Three charges in a plane, odd under reflection: a moment bootstrap for the energy, and which identities to add

Particles 1 and 2 move in the xy plane with masses 1 and 2 and charges −1 and −1, around a fixed particle 3 of charge 4. The distances of 1 and 2 from 3 are a and b, and from each other u. Throughout, ∇² stands for Σ∇ᵢ²/mᵢ and ∇f·∇g for Σ∇ᵢf·∇ᵢg/mᵢ, summed over the moving particles. E is the lowest level with orbital angular momentum 0 whose spatial wave function is odd under y → −y. In units with ħ = 1, in which the Coulomb energy of unit charges at unit distance is 1,
  H = −∇²/2 + V, with V = −4/a − 4/b + 1/u.
A large variational calculation gives E ≈ −9.29711 (computed), and the continuum for this symmetry starts at −64/9 (the symmetry rules out s orbitals). The task is to prove a lower bound without a basis set.

The configurations are |a − b| ≤ u ≤ a + b. The cosines of the triangle's angles at 1, 2 and 3 are c₁ = (a² + u² − b²)/(2au), c₂ = (b² + u² − a²)/(2bu) and c = (a² + b² − u²)/(2ab). The Cartesian coordinates x₁, y₁, x₂, y₂ are measured from 3. The lowest state is unique and has no nodes beyond those that its symmetry forces, so it is χ times a function of a, b and u, where χ = x₁y₂ − y₁x₂. As ∇²χ = 0, ∇²(χf) = χΔf, where Δf = ∇²f + 2∇χ·∇f/χ. Then
  |∇a|² = 1, |∇b|² = 1/2, |∇u|² = 3/2, ∇a·∇b = 0, ∇a·∇u = c₁, ∇b·∇u = c₂/2, Δa = 3/a, Δb = 3/(2b), Δu = 9/(2u).

Let ψ be the lowest state, ⟨X⟩ the mean of X with weight |ψ|², and g = ∇ ln(ψ/χ). For any function f, ⟨f(H − E)⟩ = 0, which after integrating by parts reads
  ⟨f|g|²/2 + f(V − E) − Δf/4⟩ = 0.
For any vector field Y, integrating by parts gives
  ⟨Y·g + div Y/2⟩ = 0,
where div includes the weight |χ|², so that div(h∇v) = ∇h·∇v + hΔv. Here Y and ∇f must stay bounded near the charges, have no jumps, and grow at most like a power, so that no boundary term is left. The bootstrap keeps a few of these identities, forgets that they come from a wave function, and allows any probability distribution of the configuration and of g that satisfies them. The bound is the lowest energy of any allowed distribution. An identity that this distribution already satisfies can't improve it alone. One that it violates may not either, if other distributions tie with it. To prove a bound, add the identities with multipliers, so that f and Y become sums, and κ multiplies the virial theorem, ⟨|g|²/2 − V′/2⟩ = 0, where V′ is the derivative of V with respect to a dilation, which multiplies each term by its degree in length. Completing the square in g gives
  ⟨f(V − E) − κV′/2 − Δf/4 + div Y/2 − |Y|²/(2(f + κ))⟩ ≤ 0, provided that f ≥ 0 and f + κ ≥ 0.
So if the function in these brackets is nowhere negative with E₀ in place of E, then (E − E₀)⟨f⟩ ≥ 0, and E ≥ E₀. “Proved” means that this was verified rigorously for all configurations by Bernstein subdivision. Proved bounds are rounded down, and the gaps and their percentages come from the bounds and E as printed. Limits are for ε → 0⁺, and a vanishing probability can still add to a mean that is large there. The distributions are rounded, so they meet even the kept identities only to within about 3% of their terms.

Each round scans a list of 29 simple identities for single additions, taking each f with its matching Y. It also looks for groups, by adding all the identities up to some degree and, if they gain, dropping the least useful in turn. It sets aside additions that gain too little, are numerically doubtful, or would bring more than 8 new identities or 20 in all. Of the rest it keeps the one with the largest estimate of ln(old gap/new gap)/(n + 1), even if another has a better bound. Here n is the number of identities added, and the gap is to the computed E. Any other additions shown are picked afterwards, and only if their bounds are worse and don't nearly tie. The tests on the distributions also come afterwards, and play no part in the choice.

Start with (1), (2) and (3):
  (1) f = 1: ⟨|g|²⟩/2 − 4⟨1/a⟩ − 4⟨1/b⟩ + ⟨1/u⟩ − E = 0.
  (2) Y = ∇a: ⟨∇a·g⟩ + 3⟨1/a⟩/2 = 0.
  (3) Y = ∇b: ⟨∇b·g⟩ + 3⟨1/b⟩/4 = 0.
With f = 1 and Y = 2.67∇a + 5.34∇b, E ≥ −10.7 is proved, which leaves a gap of 1.4 to the computed E.
The allowed distribution with the lowest energy is about this one (computed), which no wave function has:
  probability 1 at a = 1/ε + 0.5, b = 0.5, u = 1/ε (particle 1 far away, in line on the same side of 3), with g = −2.67∇a − 5.34∇b
  probability 1.8ε at a = ε, b = 0.5 + ε, u = 0.5 (particle 1 at 3, in line on the same side of 3), with g = −2.67∇a − 5.34∇b
  probability 1.6ε at a = 0.5 + ε, b = ε, u = 0.5 (particle 2 at 3, in line on the same side of 3), with g = −2.67∇a − 5.34∇b

Round 1. Some of the candidate identities, tested on this distribution with E = −10.7:
  (4) f = b: ⟨b|g|²⟩/2 − 3⟨1/b⟩/8 − 4 − 4⟨b/a⟩ + ⟨b/u⟩ − E⟨b⟩ = 0.
    Here the left side is 5.35 − 1.35 − 4.00 − 3.60 + 0 + 5.35 ≈ 1.75.
  (5) Y = b∇a: ⟨b∇a·g⟩ + 3⟨b/a⟩/2 = 0.
    Here the left side is −1.34 + 1.35 ≈ 0.01.
  (6) Y = b∇b: ⟨b∇b·g⟩ + 1 = 0.
    Here the left side is −1.34 + 1.00 ≈ −0.34.
  (7) f = u: ⟨u|g|²⟩/2 − 9⟨1/u⟩/8 + 1 − 4⟨u/a⟩ − 4⟨u/b⟩ − E⟨u⟩ = 0.
    Here the left side tends to +∞.
  (8) Y = u∇a: ⟨u∇a·g⟩ + 3⟨u/a⟩/2 + ⟨c₁⟩/2 = 0.
    Here the left side tends to −∞.
  (9) Y = u∇b: ⟨u∇b·g⟩ + 3⟨u/b⟩/4 + ⟨c₂⟩/4 = 0.
    Here the left side tends to −∞.
  (10) f = a: ⟨a|g|²⟩/2 − 3⟨1/a⟩/4 − 4 − 4⟨a/b⟩ + ⟨a/u⟩ − E⟨a⟩ = 0.
    Here the left side tends to +∞.
  (11) Y = a∇b: ⟨a∇b·g⟩ + 3⟨a/b⟩/4 = 0.
    Here the left side tends to −∞.
  (12) Y = ∇u: ⟨∇u·g⟩ + 9⟨1/u⟩/4 = 0.
    Here the left side is 0 + 0 ≈ 0.00.
Adding identities to those kept so far would give (computed):
  (4), (5) and (6): no gain (meaning under about 1% of what is left to gain)
  (4), (5), (7), (8), (9), (10) and (11): E ≥ −9.49
  (12): no gain
Keep (4), (5), (7), (8), (9), (10) and (11). Leaving one of them out would give, for example (computed):
  (4), (5), (7), (8), (9) and (10) alone: E ≥ −9.76
  (4), (5), (7), (8), (9) and (11) alone: E ≥ −9.84
With f = 1 + 0.28a + 0.07b + 0.41u and Y = (2.81 + 0.4b + 1.15u)∇a + (5.4 + 2a + 1.75u)∇b, E ≥ −9.492 is proved, which leaves a gap of 0.19.
The allowed distribution with the lowest energy is left out, because once rounded it would make an addition that gains look useless.

Round 2. Some of the candidate identities:
  (13) The virial theorem, from ⟨[H, G]⟩ = 0 for the generator G of dilations: ⟨|g|²⟩/2 − 2⟨1/a⟩ − 2⟨1/b⟩ + ⟨1/u⟩/2 = 0.
Adding identities to those kept so far would give (computed):
  (12): E ≥ −9.468
  (6), (12) and (13): E ≥ −9.425
  (13): E ≥ −9.477
  (6): E ≥ −9.481
Keep (6), (12) and (13). Leaving one of them out would give, for example (computed):
  (12) and (13) alone: E ≥ −9.440
  (6) and (12) alone: E ≥ −9.466
With f = 1 + 0.82a + 1.93b + 2.382u, Y = (4.04 + 5.4b + 6.6u)∇a + (8.26 + 6a + 9b + 11.3u)∇b + 0.6∇u and κ = 0.7, E ≥ −9.429 is proved, which leaves a gap of 0.13.
The allowed distribution with the lowest energy is about this one (computed), which no wave function has:
  probability 0.55 at a = 0.622, b = 0.257, u = 0.879 (in line on opposite sides of 3), with g = −2.34∇a − 5.05∇b − 0.13∇u
  probability 0.34 at a = 1.4, b = 0.3, u = 1.1 (in line on the same side of 3), with g = −2.14∇a − 5.26∇b − 0.099∇u
  probability 0.11 at a = 0.24, b = 0.74, u = 0.5 (in line on the same side of 3), with g = −2.51∇a − 4.87∇b − 0.13∇u
  probability 0.056ε² at a = 1/ε, b = 1/ε² + 1/ε, u = 1/ε² (both far away, in line on the same side of 3), with g = −2.78∇a − 4.71∇b
  probability 0.029ε² at a = ε, b = ε + ε², u = ε² (both at 3, in line on the same side of 3), with g = −2.38∇a − 4.86∇b − 0.35∇u
  probability 0.015ε² at a = 1/ε², b = 1/ε² + 1/ε, u = 1/ε (both far away, in line on the same side of 3), with g = −1.96∇a − 5.45∇b

Round 3. Some of the candidate identities, tested on this distribution with E = −9.429:
  (14) Y = b∇u: ⟨b∇u·g⟩ + 9⟨b/u⟩/4 + ⟨c₂⟩/4 = 0.
    Here the left side is −0.678 + 0.937 + 0.080 ≈ 0.339.
  (15) f = b²: ⟨b²|g|²⟩/2 − 1 − 4⟨b²/a⟩ + ⟨b²/u⟩ − 4⟨b⟩ − E⟨b²⟩ = 0.
    Here the left side tends to +∞.
  (16) Y = b²∇a: ⟨b²∇a·g⟩ + 3⟨b²/a⟩/2 = 0.
    Here the left side tends to −∞.
Adding identities to those kept so far would give (computed):
  (14): no gain
  (15) and (16): E ≥ −9.390
Keep (15) and (16). With f = 1 + 0.91a + 2.81b + 1.844u + 0.19b², Y = (4.19 + 7.55b + 5.44u + 0.8b²)∇a + (8.9 + 6.5a + 15b + 8.2u)∇b + 0.3∇u and κ = 0.8, E ≥ −9.394 is proved, which leaves a gap of 0.097.
One more round was tried, but did not end in a better proved bound.

With 15 identities, the gap is 6.9% of the first one, and 4.4% of the binding energy.